Which of P, Q, G, T1 and T2 are needed: 9 electrons in 8 orbitals of the radical cation of diazomethane with the three bonds at C each 32° out of plane

CH₂N₂⁺, the radical cation of diazomethane (SMILES C=[N+]=[N-], with its heavy atoms numbered from the left), with the three bonds at C each 32° out of plane. Its heavy atoms lie in the xy plane. Bond lengths in Å: N2–N3 1.11; C–H5 1.09. We keep 9 electrons in 8 atom-centred combinations of ROHF/cc-pVDZ orbitals of the doublet, and freeze the other 12. They are 1 = sp(N3), 2 = sp(C→H5), 3 = s(H5), 4 = p(N2), 5 = p(N3), 6 = pz(N2), 7 = p′(N3), 8 = sp(C).

H = Σ h_pq E_pq + ½ Σ (pq|rs)(E_pq E_rs − δ_qr E_ps), where E_pq = a_p†a_q + b_p†b_q, and a and b annihilate up and down electrons. Our bounds are for this finite model, defined by these rounded integrals, with h_pq = h_qp, (pq|rs) = (qp|rs) = (rs|pq) and all others zero. Repulsion integrals under 3 were replaced by their mean field. All energies are in millihartree.
h11 = −4232, h22 = −3400, h33 = −2797, h44 = −4165, h55 = −4150, h66 = −4144, h77 = −4149, h88 = −3175, h12 = −3, h13 = −16, h14 = 1, h15 = −1, h16 = 1, h17 = 4, h18 = −8, h23 = −406, h24 = −54, h25 = 8, h26 = 97, h27 = −20, h28 = 8, h34 = −10, h35 = −8, h36 = 30, h37 = −13, h38 = 39, h45 = −172, h46 = 11, h47 = −7, h48 = 102, h56 = −5, h57 = 3, h58 = −4, h67 = −187, h68 = −6, h78 = 6
(11|11) = 795, (11|22) = 188, (11|33) = 172, (11|44) = 345, (11|55) = 683, (11|66) = 344, (11|77) = 677, (11|88) = 184, (22|22) = 815, (22|33) = 501, (22|44) = 350, (22|55) = 211, (22|66) = 353, (22|77) = 218, (22|88) = 586, (33|33) = 812, (33|44) = 283, (33|55) = 190, (33|66) = 282, (33|77) = 193, (33|88) = 346, (44|44) = 782, (44|55) = 412, (44|66) = 699, (44|77) = 401, (44|88) = 337, (55|55) = 757, (55|66) = 401, (55|77) = 673, (55|88) = 207, (66|66) = 777, (66|77) = 411, (66|88) = 335, (77|77) = 743, (77|88) = 212, (88|88) = 675
(14|14) = 4, (15|15) = 106, (16|16) = 3, (17|17) = 105, (23|23) = 16, (26|26) = 3, (28|28) = 53, (38|38) = 10, (45|45) = 7, (46|46) = 40, (48|48) = 5, (57|57) = 38, (67|67) = 7, (68|68) = 3
(11|13) = 3, (11|26) = 4, (11|27) = −5, (11|28) = −6, (11|45) = −16, (11|48) = 6, (11|57) = −4, (11|58) = −7, (11|67) = −13, (22|23) = 9, (22|24) = −6, (22|25) = 3, (22|26) = 3, (22|27) = 3, (22|28) = 14, (22|36) = −3, (22|38) = −3, (22|45) = −7, (22|57) = 4, (22|58) = −5, (22|67) = −11, (22|68) = 6, (22|78) = −5, (33|13) = −4, (33|15) = 5, (33|17) = −6, (33|23) = 34, (33|24) = −3, (33|27) = 5, (33|28) = −3, (33|34) = 3, (33|38) = −47, (33|45) = −3, (33|46) = −6, (33|48) = −6, (33|67) = −4, (33|68) = 8, (33|78) = −5, (44|26) = 3, (44|28) = −20, (44|45) = −9, (44|48) = 6, (44|67) = −5, (55|13) = 3, (55|26) = 5, (55|27) = −4, (55|28) = −8, (55|45) = −3, (55|48) = 8, (55|57) = −5, (55|58) = −6, (66|26) = 5, (66|28) = −18, (66|45) = −8, (66|48) = 5, (66|67) = −6, (77|13) = 3, (77|26) = 5, (77|27) = −5, (77|28) = −8, (77|45) = −4, (77|48) = 7, (77|57) = −4, (77|58) = −5, (88|23) = −16, (88|26) = 4, (88|27) = −4, (88|28) = 14, (88|38) = 24, (88|45) = −6, (88|48) = 6, (88|57) = 3, (88|67) = −10, (88|68) = −4, (88|78) = 3
(14|15) = −12, (16|17) = −11, (23|38) = −6, (26|28) = 5, (28|38) = −4, (28|48) = 4, (45|67) = 5, (46|57) = 5

We want the energy E of the lowest doublet to within 3. In which order should the standard conditions be added, and which make others redundant? The variational 2-RDM (two-electron reduced density matrix) lower bound, or bootstrap, is a semidefinite program. Its unknowns are the one- and two-body moments (expectation values), and it minimizes ⟨H⟩ under conditions that the true state meets. The moments that it finds, the minimizer, need not be those of any state. They can be taken real, and averaged over spin rotations. For an open shell, averaging over rotations makes the program smaller but the bound weaker. They obey the sum rules ⟨N⟩ = 9, ⟨E_pq N⟩ = 9⟨E_pq⟩ and ⟨S²⟩ = ¾. The usual conditions are ⟨O†O⟩ ≥ 0 for every O that removes two electrons (the P condition), adds two (Q) or moves one (G), and each splits into a singlet and a triplet block by the spin of O. We start with Q alone. We leave aside doublet T2, which is by far the largest block. At each step we try several further conditions, and keep the cheapest that meets the target, or else the cheapest that gains at least half as much as the best.

For orbital 1, say, α1 = a1†a1, β1 = b1†b1, α1′ = 1 − α1, n1 = E11, m1 = 2 − n1, q1 = n1 − 1, S1 is its spin, and z1 and s1 project on zero and single occupation. A configuration lists the number of electrons in each orbital. The upper bound comes from a trial state, here the lowest doublet eigenvector, at −22571.377. Its main configurations, with their weights rounded down, are 21111111 19.1%, 22011111 10.6%, 21120111 8.0%, 21111201 7.5%, 22020111 4.2%, 20211111 3.9%. Numbers are computed in floating point unless they are called proved. Proved bounds are rounded outwards. Unproved energies and gains can be off by 1 in their last digit, as we round them so that they add up. Working uses the printed numbers, an expectation value given without working uses the unrounded moments, and a 0 may be a small number rounded.

Step 1. Q alone gives −26004.097, which leaves a gap of 3432.720. We show a few of the moments, rounded, in units of 10⁻³. We mostly pick ones that differ a lot from the trial state's, or that a test below depends on.
moment | meaning | trial state | minimizer
q2 | excess electrons in sp(C→H5) | 162 | −886
s5 | p(N3) singly occupied | 626 | 2831
q2q3 | excess electrons in sp(C→H5) times excess electrons in s(H5) | −404 | −2473
q2q5 | excess electrons in sp(C→H5) times excess electrons in p(N3) | −13 | 5707
E32 | an electron from sp(C→H5) to s(H5) | 930 | 1725
E54 | an electron from p(N2) to p(N3) | 851 | 1132
E32q5 | an electron from sp(C→H5) to s(H5), times excess electrons in p(N3) | −125 | −6662
Against the trial state, the minimizer changes the terms of H that move no electrons by −3170.86. Among the others, it saves most on moving an electron from sp(C→H5) to s(H5) (−601.64).

To find the numbered tests, we scan thousands of simple inequalities at the minimizer, and pick a few that it breaks, favouring short ones with a large estimated gain.

(1) This tests the amplitude for moving an electron from sp(C→H5) to s(H5) with the G operators u = a5†a2, v = b5†b2 and w = b5†b3.
⟨u†u⟩ = ⟨α2α5′⟩ = ⟨¼ + ¼ q2 − ¼ q5 − ¼ q2q5 − ⅓ S2·S5⟩ = 250 + ¼(−886) − ¼(−1832) − ¼(5707) − ⅓(−964) ≈ −619, which is already impossible
⟨v†v⟩ = ⟨β2β5′⟩ = ⟨¼ + ¼ q2 − ¼ q5 − ¼ q2q5 − ⅓ S2·S5⟩ = 250 + ¼(−886) − ¼(−1832) − ¼(5707) − ⅓(−964) ≈ −619, which is already impossible
⟨w†w⟩ = ⟨β3β5′⟩ = ⟨¼ + ¼ q3 − ¼ q5 − ¼ q3q5 − ⅓ S3·S5⟩ = 250 + ¼(−596) − ¼(−1832) − ¼(4034) − ⅓(−747) = −200.5, which is already impossible
⟨u†v⟩ = ⟨a2†b5†b2a5⟩ = ⟨−⅔ S2·S5⟩ = −⅔(−964) ≈ 643
⟨u†w⟩ = ⟨a5†b3†b5a2⟩ = ⟨⅙ E32 + ⅙ E32q5 + ⅓ E52E35⟩ = ⅙(1725) + ⅙(−6662) + ⅓(772) = −565.5
⟨v†w⟩ = ⟨b3†b2 − b3†b2β5⟩ = ⟨⅓ E32 − ⅙ E32q5 + ⅙ E52E35⟩ = ⅓(1725) − ⅙(−6662) + ⅙(772) = 1814
For O = u − v + w, ⟨O†O⟩ = −619 + (−619) + (−200.5) − 2(643) + 2(−565.5) − 2(1814) = −7483.5, which is impossible. The trial state gives 357.

(2) This tests a diagonal element of P on sp(C→H5) and s(H5), with u = a2a3.
⟨u†u⟩ = ⟨α2α3⟩ = ⟨¼ + ¼ q2 + ¼ q3 + ¼ q2q3 + ⅓ S2·S3⟩ = 250 + ¼(−886) + ¼(−596) + ¼(−2473) + ⅓(−2) ≈ −739, which is impossible. The trial state gives 3.1.

Erdahl's T1 condition is ⟨O†O + OO†⟩ ≥ 0 for any sum O of products of three annihilators. The three-body terms cancel. T2 is like T1, but for products of a creator followed by two annihilators. Doublet or quartet limits O to that spin.
A condition's cost is its number of Lagrange multipliers: one for an equation or inequality, and r(r + 1)/2 for each spin block with r rows, which makes 6304 for P, Q and G. Its least eigenvalue is that of its matrix at the current minimizer, in the moments' units, with a row for each distinct product of operators. Its gain is the rise in the bound when we add it and solve again.
condition | cost | least eigenvalue | gain
singlet P | 666 | −2489 | 2299.563
triplet P | 406 | −806 | 2029.092
singlet G | 2080 | −8704 | 3348.735
triplet G | 2080 | −4251 | 2396.892
doublet T1 | 14196 | −2495 | 3142.727
quartet T1 | 1596 | −807 | 1672.295
quartet T2 | 25200 | −4254 | 2665.881
We keep triplet P, and the gap falls to 1403.628.

Step 2.
moment | meaning | trial state | minimizer
q2q3 | excess electrons in sp(C→H5) times excess electrons in s(H5) | −404 | −961
q2q8 | excess electrons in sp(C→H5) times excess electrons in sp(C) | −19 | −498
S2·S7 | spin correlation of sp(C→H5) and p′(N3) | −5 | −456
S6·S7 | spin correlation of pz(N2) and p′(N3) | −436 | −2
E84 | an electron from p(N2) to sp(C) | −326 | −444

(3) An odd number of electrons in sp(C→H5), s(H5) and sp(C) leaves a net spin. With Y = q2 + q3 + q8 and T = S2 + S3 − S8, Y + 2Tz is odd, so its square is at least 1, and averaging over rotations gives 3Y² + 4T² ≥ 3.
⟨Y²⟩ = ⟨3 − s2 − s3 − s8 + 2 q2q3 + 2 q2q8 + 2 q3q8⟩ = 3000 − 797 − 1259 − 1226 + 2(−961) + 2(−498) + 2(−173) = −3546
⟨T²⟩ = ⟨¾ s2 + ¾ s3 + ¾ s8 + 2 S2·S3 − 2 S2·S8 − 2 S3·S8⟩ = ¾(797) + ¾(1259) + ¾(1226) + 2(25) − 2(131) − 2(288) = 1673.5
⟨3Y² + 4T² − 3⟩ = 3(−3546) + 4(1673.5) − 3000 = −6944, which is impossible. The trial state gives 393.

(4) This tests the amplitude for moving an electron from sp(C→H5) to s(H5) with the T1 operators u = a2a3b3, v = a2b2a3 and w = a3b3a7, writing (u,v) for ⟨u†v + vu†⟩.
(u,u) = ⟨α2α3β3 + α2′α3′β3′⟩ = ⟨½ − ½ s3 + ½ q2q3⟩ = 500 − ½(1259) + ½(−961) = −610, which is already impossible
(v,v) = ⟨α2β2α3 + α2′β2′α3′⟩ = ⟨½ − ½ s2 + ½ q2q3⟩ = 500 − ½(797) + ½(−961) = −379, which is already impossible
(w,w) = ⟨α3β3α7 + α3′β3′α7′⟩ = ⟨½ − ½ s3 + ½ q3q7⟩ = 500 − ½(1259) + ½(335) = 38
(u,v) = ⟨b3†b2 − b3†b2α2 − b3†b2α3⟩ = ⟨−½ E32n3 + ½ E32m2⟩ = −½(879) + ½(3) = −438
(u,w) = ⟨−a7†a2 + a7†a2α3 + a7†a2β3⟩ = ⟨½ E72q3⟩ = ½(−112) = −56
(v,w) = ⟨−a7†b3†b2a2⟩ = ⟨−½ E32E72⟩ = −½(79) = −39.5
For O = 7u + 5v + w, (O,O) = 49(−610) + 25(−379) + 38 + 70(−438) + 14(−56) + 10(−39.5) = −71166, which is impossible. The trial state gives 1350.

condition | cost | least eigenvalue | gain
singlet P | 666 | −946 | 654.364
singlet G | 2080 | −2132 | 1362.885
triplet G | 2080 | −1355 | 531.908
doublet T1 | 14196 | −971 | 1293.385
quartet T1 | 1596 | −79 | 42.654
quartet T2 | 25200 | −1442 | 944.885
The last addition has cut the gain of quartet T1 from 1672.295 to 42.654. We keep singlet G, and the gap falls to 40.743.

Step 3.
moment | meaning | trial state | minimizer
z1 | sp(N3) empty | 6 | 16
S4·S8 | spin correlation of p(N2) and sp(C) | −98 | −169
S5·S7 | spin correlation of p(N3) and p′(N3) | 26 | 57
E84 | an electron from p(N2) to sp(C) | −326 | −380
E62E84 | electrons from sp(C→H5) to pz(N2) and from p(N2) to sp(C) | 81 | 155

(5) X = β1′ + β5 − α1′ takes integer values, so X(X − 1) ≥ 0.
⟨½X(X − 1)⟩ = ⟨α1′ − α1′β1′ − α1′β5 + β1′β5⟩ = 7 − 16 − 7 + 7 = −9, which is impossible. The trial state gives 0.1.

(6) This tests the amplitude for moving two electrons from p(N3) and pz(N2) to p(N2) and p′(N3) with the T1 operators u = a4b7a8, v = a5b6a8 and w = b2a4a5.
(u,u) = ⟨α4β7α8 + α4′β7′α8′⟩ = ⟨¼ + ¼ q4q7 + ¼ q4q8 + ¼ q7q8 − ⅓ S4·S7 + ⅓ S4·S8 − ⅓ S7·S8⟩ = 206
(v,v) = ⟨α5β6α8 + α5′β6′α8′⟩ = ⟨¼ + ¼ q5q6 + ¼ q5q8 + ¼ q6q8 − ⅓ S5·S6 + ⅓ S5·S8 − ⅓ S6·S8⟩ = 306
(w,w) = ⟨β2α4α5 + β2′α4′α5′⟩ = ⟨¼ + ¼ q2q4 + ¼ q2q5 + ¼ q4q5 − ⅓ S2·S4 − ⅓ S2·S5 + ⅓ S4·S5⟩ = 44
(u,v) = ⟨a4†b7†b6a5⟩ = ⟨⅓ E45E76 + ⅙ E75E46⟩ = 255
(u,w) = ⟨−a8†b7†b2a5⟩ = ⟨−⅓ E72E85 − ⅙ E82E75⟩ = −2
(v,w) = ⟨a8†b6†b2a4⟩ = ⟨⅓ E62E84 + ⅙ E82E64⟩ = 42
For O = 7u − 6v + 4w, (O,O) = 49(206) + 36(306) + 16(44) − 84(255) + 56(−2) − 48(42) = −1734, which is impossible. The trial state gives 914.

condition | cost | least eigenvalue | gain
singlet P | 666 | −79 | 9.614
triplet G | 2080 | −40 | 18.104
doublet T1 | 14196 | −82 | 26.285
quartet T1 | 1596 | −13 | 4.813
quartet T2 | 25200 | −43 | 24.651
We keep triplet G, and the gap falls to 22.639.

Step 4.
moment | meaning | trial state | minimizer
S4·S8 | spin correlation of p(N2) and sp(C) | −98 | −157
S6·S8 | spin correlation of pz(N2) and sp(C) | −7 | 7
E84 | an electron from p(N2) to sp(C) | −326 | −370
E83² | a pair from s(H5) to sp(C) | −1 | −49
E42E84 | electrons from sp(C→H5) to p(N2) and from p(N2) to sp(C) | −64 | −83
Against the trial state, the minimizer changes the terms of H that move no electrons by −23.21. Among the others, it saves most on moving an electron from p(N2) to sp(C) (−12.01).

(7) This tests the amplitude for moving an electron from sp(C→H5) to sp(C) with the T1 operators u = a4a5a8 and v = a2a4a5.
(u,u) = ⟨α4α5α8 + α4′α5′α8′⟩ = ⟨¼ + ¼ q4q5 + ¼ q4q8 + ¼ q5q8 + ⅓ S4·S5 + ⅓ S4·S8 + ⅓ S5·S8⟩ = 250 + ¼(−312) + ¼(−65) + ¼(−27) + ⅓(−394) + ⅓(−157) + ⅓(84) ≈ −6.7, which is already impossible
(v,v) = ⟨α2α4α5 + α2′α4′α5′⟩ = ⟨¼ + ¼ q2q4 + ¼ q2q5 + ¼ q4q5 + ⅓ S2·S4 + ⅓ S2·S5 + ⅓ S4·S5⟩ = 250 + ¼(32) + ¼(−7) + ¼(−312) + ⅓(−10) + ⅓(6) + ⅓(−394) ≈ 46
(u,v) = ⟨−a8†a2 + a8†a2α4 + a8†a2α5⟩ = ⟨−⅙ E82 + ⅙ E82q4 + ⅙ E82q5 − ⅙ E42E84 − ⅙ E52E85⟩ = −⅙(69) + ⅙(32) + ⅙(−7) − ⅙(−83) − ⅙(−28) ≈ 11.2
For O = 4u − v, (O,O) = 16(−6.7) + 46 − 8(11.2) ≈ −151, which is impossible. The trial state gives 52.

(8) This tests the amplitude for moving an electron from sp(C→H5) to s(H5) with the P operators u = a3b3, v = a2b3 and w = a8b8.
⟨u†u⟩ = ⟨α3β3⟩ = ⟨½ + ½ q3 − ½ s3⟩ = 500 + ½(−220) − ½(578) = 101
⟨v†v⟩ = ⟨α2β3⟩ = ⟨¼ + ¼ q2 + ¼ q3 + ¼ q2q3 − ⅓ S2·S3⟩ = 250 + ¼(157) + ¼(−220) + ¼(−385) − ⅓(−404) ≈ 273
⟨w†w⟩ = ⟨α8β8⟩ = ⟨½ + ½ q8 − ½ s8⟩ = 500 + ½(−42) − ½(902) = 28
⟨u†v⟩ = ⟨a3†a2β3⟩ = ⟨½ E32n3⟩ = ½(331) = 165.5
⟨u†w⟩ = ⟨a8†b8†b3a3⟩ = ⟨½ E83²⟩ = ½(−49) = −24.5
⟨v†w⟩ = ⟨a8†b8†b3a2⟩ = ⟨½ E82E83⟩ = ½(40) = 20
For O = 3u − 2v + 2w, ⟨O†O⟩ = 9(101) + 4(273) + 4(28) − 12(165.5) + 12(−24.5) − 8(20) = −327, which is impossible. The trial state gives 127.

condition | cost | least eigenvalue | gain
singlet P | 666 | −62 | 3.436
doublet T1 | 14196 | −63 | 12.461
quartet T1 | 1596 | −11 | 2.082
quartet T2 | 25200 | −19 | 7.977
We keep doublet T1, and the gap falls to 10.178.

Step 5. The unit is now 10⁻⁴.
moment | meaning | trial state | minimizer
q3 | excess electrons in s(H5) | −2167 | −2219
S1·S8 | spin correlation of sp(N3) and sp(C) | −1 | 31
S4·S8 | spin correlation of p(N2) and sp(C) | −976 | −1263
S7·S8 | spin correlation of p′(N3) and sp(C) | 69 | 5
E84 | an electron from p(N2) to sp(C) | −3264 | −3536

(9) This tests the amplitude for moving an electron from sp(C→H5) to s(H5) with the P operators u = a3b3, v = b2a3 and w = a2b6.
⟨u†u⟩ = ⟨α3β3⟩ = ⟨½ + ½ q3 − ½ s3⟩ = 1055
⟨v†v⟩ = ⟨β2α3⟩ = ⟨¼ + ¼ q2 + ¼ q3 + ¼ q2q3 − ⅓ S2·S3⟩ = 2658
⟨w†w⟩ = ⟨α2β6⟩ = ⟨¼ + ¼ q2 + ¼ q6 + ¼ q2q6 − ⅓ S2·S6⟩ = 3227
⟨u†v⟩ = ⟨−b3†b2α3⟩ = ⟨−½ E32n3⟩ = −1683
⟨u†w⟩ = ⟨a2†b6†b3a3⟩ = ⟨½ E23E63⟩ = −192
⟨v†w⟩ = ⟨−a2†b6†b2a3⟩ = ⟨−⅙ E63 − ⅙ E63q2 − ⅓ E23E62⟩ = 505
For O = 20u + 13v − w, ⟨O†O⟩ = 400(1055) + 169(2658) + 3227 + 520(−1683) − 40(−192) − 26(505) = −6181, which is impossible. The trial state gives 3032.

(10) W = S1·S6 − 3 S1·S8 vanishes unless sp(N3) has an unpaired electron. If only orbital 6 has one too, W ≥ −¾, and if only 8 has, W ≥ −¾. If both have, W is −½ in the quartet and ½ ± ½√13 in the doublets. So, rounding down, W ≥ −(11/8) s1.
⟨(11/8) s1 + S1·S6 − 3 S1·S8⟩ = (11/8)(12) + (−1) − 3(31) = −77.5, which is impossible. The trial state gives 5.4.

condition | cost | least eigenvalue | gain
singlet P | 666 | −36 | 0.725
quartet T1 | 1596 | −28 | 0.240
quartet T2 | 25200 | −58 | 1.646
We keep quartet T2, and the gap falls to 8.532.

We stop here, at our limit of five steps.

The bound falls short of the target.

T2′ extends T2 by letting each of its two squares add its own single annihilators, on any of the same orbitals, to O.
We are left with singlet Q, triplet Q, triplet P, singlet G, triplet G, doublet T1 and quartet T2, which cost 45034 and leave 8.532. For comparison, P, Q and G leave 19.203, and all nine blocks leave 7.573. Adding all of T2′ to those, at a cost of 164856, would leave 1.533.

For the member of the multiplet with Sz = S, which S₊ annihilates, instead of the average over rotations, P, Q and G alone would cost 18200 and leave an energy gap of 11.232.

For the conditions that we kept, the Lagrange multipliers write H as a constant plus terms with nonnegative expectation values (a sum-of-squares certificate, too long to print). Rounding them and the trial state, checking in exact arithmetic and rounding the result outwards proves −22579.910 ≤ E ≤ −22571.376.
Evaluating the certificate in the trial state shows where the remaining gap is, rounded so as to add up: 0.711 in singlet Q, 0.106 in triplet Q, 0.186 in triplet P, 3.409 in singlet G, 0.476 in triplet G, 2.157 in doublet T1 and 1.487 in quartet T2.